Ising model on the hexagonal lattice of chains, with J₁, J₂, J₄, W and h

The infinite hexagonal lattice of chains consists of the integer points (x, y, z), with metric R² = 3x² + 3xy + 3y² + 2z². Each site has a spin σ = ±1, and H = Σ J σᵢσⱼ + Σ W σᵢσⱼσₖ − Σ h σᵢ, counting each pair once, with couplings labelled by symmetry class. W acts on every image of the right triangle (0,0,0), (1,0,0), (0,0,1) (12 per site).

class | R² | example | pairs per site
1 | 2 | (0,0,0) to (0,0,1) | 1
2 | 3 | (0,0,0) to (1,0,0) | 3
4 | 8 | (0,0,0) to (0,0,2) | 1

Bound the ground-state energy per site, E₀, for (J₁, J₂, J₄, W, h) = (12, −11, −6, 6, 47), (6, −1, 2, 1, 7) and (4, 1, −1, 1, 31).

With spatial averages M = ⟨σ⟩, C = ⟨σᵢσⱼ⟩ and T = ⟨σᵢσⱼσₖ⟩, the energy per site is E = J₁C₁ + 3J₂C₂ + J₄C₄ + 12WT − hM. An inequality that holds in every state of a small cluster can be averaged over all the cluster's symmetry images. That makes it a linear constraint on these moments in any configuration, periodic or not. Below, a, b, c, … are the values on a cluster's sites, in order, and brackets give the classes of their pairs. Each step adds a constraint that the last optimum violates, and minimizes E again. The steps were picked from a wider search, with the final certificate known.

For (12, −11, −6, 6, 47), E = −47M + 12C₁ − 33C₂ − 6C₄ + 72T. Term by term, E ≥ −170 at the moments (M, C₁, C₂, C₄, T) = (1, −1, 1, 1, −1).
On the pair a (0,0,0), b (0,0,1) [in class 1], L₁ = ⟨(1−a)(1−b)⟩ = 1 − 2M + C₁ ≥ 0. It was −2 at the last optimum; now linear programming gives E ≥ −146 at (1, 1, 1, 1, −1).
On the right triangle a (0,0,0), b (1,0,0), c (0,0,1) [ab in class 2; abc in T], ⟨(1−a)(1+b)(1−c) + (1+a)(1−b)(1−c)⟩ = 2 − 2M − 2C₂ + 2T, so L₂ = 1 − M − C₂ + T ≥ 0. It was −2; now E ≥ −90 at (0, −1, 0, 1, −1).
On (0,0,0), (1,0,0), (0,0,1) [ac in class 1; abc in T], ⟨(1−a)(1+b)(1−c) + (1+a)(1+b)(1+c)⟩ = 2 + 2M + 2C₁ + 2T, so L₃ = 1 + M + C₁ + T ≥ 0. It was −1; now E ≥ −260/3 at (1/3, −1/3, −1/3, 1, −1).
On the rectangle a (0,0,0), b (1,0,0), c (0,0,1), d (1,0,1), add these lines, whose means follow the arrows:
  ab + cd → 2C₂
  abc + abd + acd + bcd → 4T
Over 2⁴ states the least sum is −2, so L₄ = 1 + C₂ + 2T ≥ 0. It was −4/3; now E ≥ −362/5 at (1/5, −3/5, 1/5, 1, −3/5).
On the sites of L₄, add:
  ac + bd → 2C₁
  abc + abd + acd + bcd → 4T
Over 2⁴ states the least sum is −2, so L₅ = 1 + C₁ + 2T ≥ 0. It was −4/5; now E ≥ −131/2 at (1/2, 0, 0, 1, −1/2).
On a (0,0,0), b (1,0,0), c (0,1,0), d (0,0,1), e (1,0,1), add:
  −(a + b + d + e) → −4M
  2(acd + bce) + abd + abe + ade + bde → 8T
Over 2⁵ states the least sum is −4, so L₆ = 1 − M + 2T ≥ 0. It was −1/2; now E ≥ −182/3 at (1/3, −1/3, 1/3, 1, −1/3).
The certificate is E + 182/3 = (13/6)L₁ + 33L₂ + (59/6)L₅ + (29/3)L₆ + 6(1 − C₄), in which no term is negative. From above, a search of periodic cells suggests σ = −1 only where 2x − 2y + 3z ≡ 0, 2 mod 6 (6-site cell). Per cell 4 of 6, 6 of 18 and 0 of 6 pairs are antiparallel, which matches the optimum, so E₀ = −182/3.
Relative to the ordering energy (a uniformly random configuration’s energy minus this one’s), 182/3, the gap went 180%, 141%, 48%, 43%, 19%, 8.0%, 0, and dropping one constraint reopens it to 7.1% (L₁), 36% (L₂), 9.3% (L₅) or 8.0% (L₆). For general couplings the multipliers are (2J₁ + 3J₂ − 12W + 2h)/6 on L₁, −3J₂ on L₂, (4J₁ − 3J₂ + 12W − 2h)/6 on L₅, (6J₂ + 12W + h − 2J₁)/3 on L₆ and −J₄ on (1 − C₄). Varying h alone, the proof holds for 81/2 ≤ h ≤ 153/2. Below 81/2 the structure is beaten by σ = −1 everywhere, with moments (−1, 1, 1, 1, −1).

For (6, −1, 2, 1, 7), E = −7M + 6C₁ − 3C₂ + 2C₄ + 12T. With L₁ to L₆, E ≥ −34/3 at (1/3, −1/3, 1/3, −1, −1/3).
On (0,0,0), (0,0,1), (0,0,2) [ab, bc in class 1; ac in 4], ⟨(a+b+c)²⟩ = 3 + 4C₁ + 2C₄ ≥ 1, as the sum is odd, so L₇ = 1 + 2C₁ + C₄ ≥ 0. It was −2/3; now E ≥ −10 at (1/3, −1/3, 1/3, −1/3, −1/3).
On a (0,0,−1), b (0,0,0), c (1,0,0), d (0,0,1), add:
  c − (a + b + d) → −2M
  ab + bd → 2C₁
  −bc → −C₂
  ad → C₄
  abc + bcd → 2T
Over 2⁴ states the least sum is −2, so L₈ = 2 − 2M + 2C₁ − C₂ + C₄ + 2T ≥ 0. It was −2/3; now E ≥ −26/3 at (1/3, −1/3, 1/3, 1/3, −1/3).
The certificate is E + 26/3 = (1/6)L₁ + L₂ + (11/6)L₅ + (5/3)L₆ + 2L₈. Take σ = −1 only where 2x − 2y − z ≡ 0, 2 mod 6 (6-site cell). Per cell 4 of 6, 6 of 18 and 2 of 6 pairs are antiparallel, which matches the optimum, so E₀ = −26/3.
Relative to the ordering energy, 26/3, the gap went 31%, 15%, 0, and dropping one constraint reopens it to 1.5% (L₁), 7.7% (L₂), 12% (L₅), 9.6% (L₆) or 15% (L₈). For general couplings the multipliers are (2J₁ + 3J₂ − 5J₄ − 12W + 2h)/6 on L₁, −3J₂ − J₄ on L₂, (4J₁ − 3J₂ − 7J₄ + 12W − 2h)/6 on L₅, (6J₂ + 2J₄ + 12W + h − 2J₁)/3 on L₆ and J₄ on L₈. Varying h alone, the proof holds for 13/2 ≤ h ≤ 25/2.

For (4, 1, −1, 1, 31), E = −31M + 4C₁ + 3C₂ − C₄ + 12T. With L₁ to L₈, E ≥ −31 at (1, 1, −1, 1, 0).
On (0,0,0), (1,0,0) [in class 2], L₉ = ⟨(1−a)(1−b)⟩ = 1 − 2M + C₂ ≥ 0. It was −2; now E ≥ −103/5 at (3/5, 1/5, 1/5, 1, −1/5).
On a (0,0,0), b (1,0,0), c (0,1,0), d (0,0,1), e (1,0,1), f (0,1,1), add:
  −4(a + b + c + d + e + f) → −24M
  −2(ad + be + cf) → −6C₁
  3(abd + abe + acd + acf + ade + adf + bce + bcf + bde + bef + cdf + cef) → 36T
Over 2⁶ states the least sum is −18, so L₁₀ = 3 − 4M − C₁ + 6T ≥ 0. It was −4/5; now E ≥ −58/3 at (2/3, 1/3, 1/3, 1, 0).
The certificate is E + 58/3 = (67/12)L₁ + (5/2)L₂ + (11/2)L₉ + (19/12)L₁₀ + (1 − C₄). Take σ = −1 only where 2x − 2y + 3z ≡ 0 mod 6 (6-site cell). Per cell 2 of 6, 6 of 18 and 0 of 6 pairs are antiparallel, which matches the optimum, so E₀ = −58/3.
Relative to the ordering energy, 58/3, the gap went 60%, 6.6%, 0, and dropping one constraint reopens it to 23% (L₁), 8.6% (L₂), 40% (L₉) or 6.6% (L₁₀). As T = (1/4)L₁ − (1/2)L₂ − (1/2)L₉ + (1/4)L₁₀, any configuration within ε of E₀ has −(1/5)ε ≤ T ≤ (3/19)ε.

The searches whose results were kept took 0.1 s, with candidate clusters and inequalities already listed.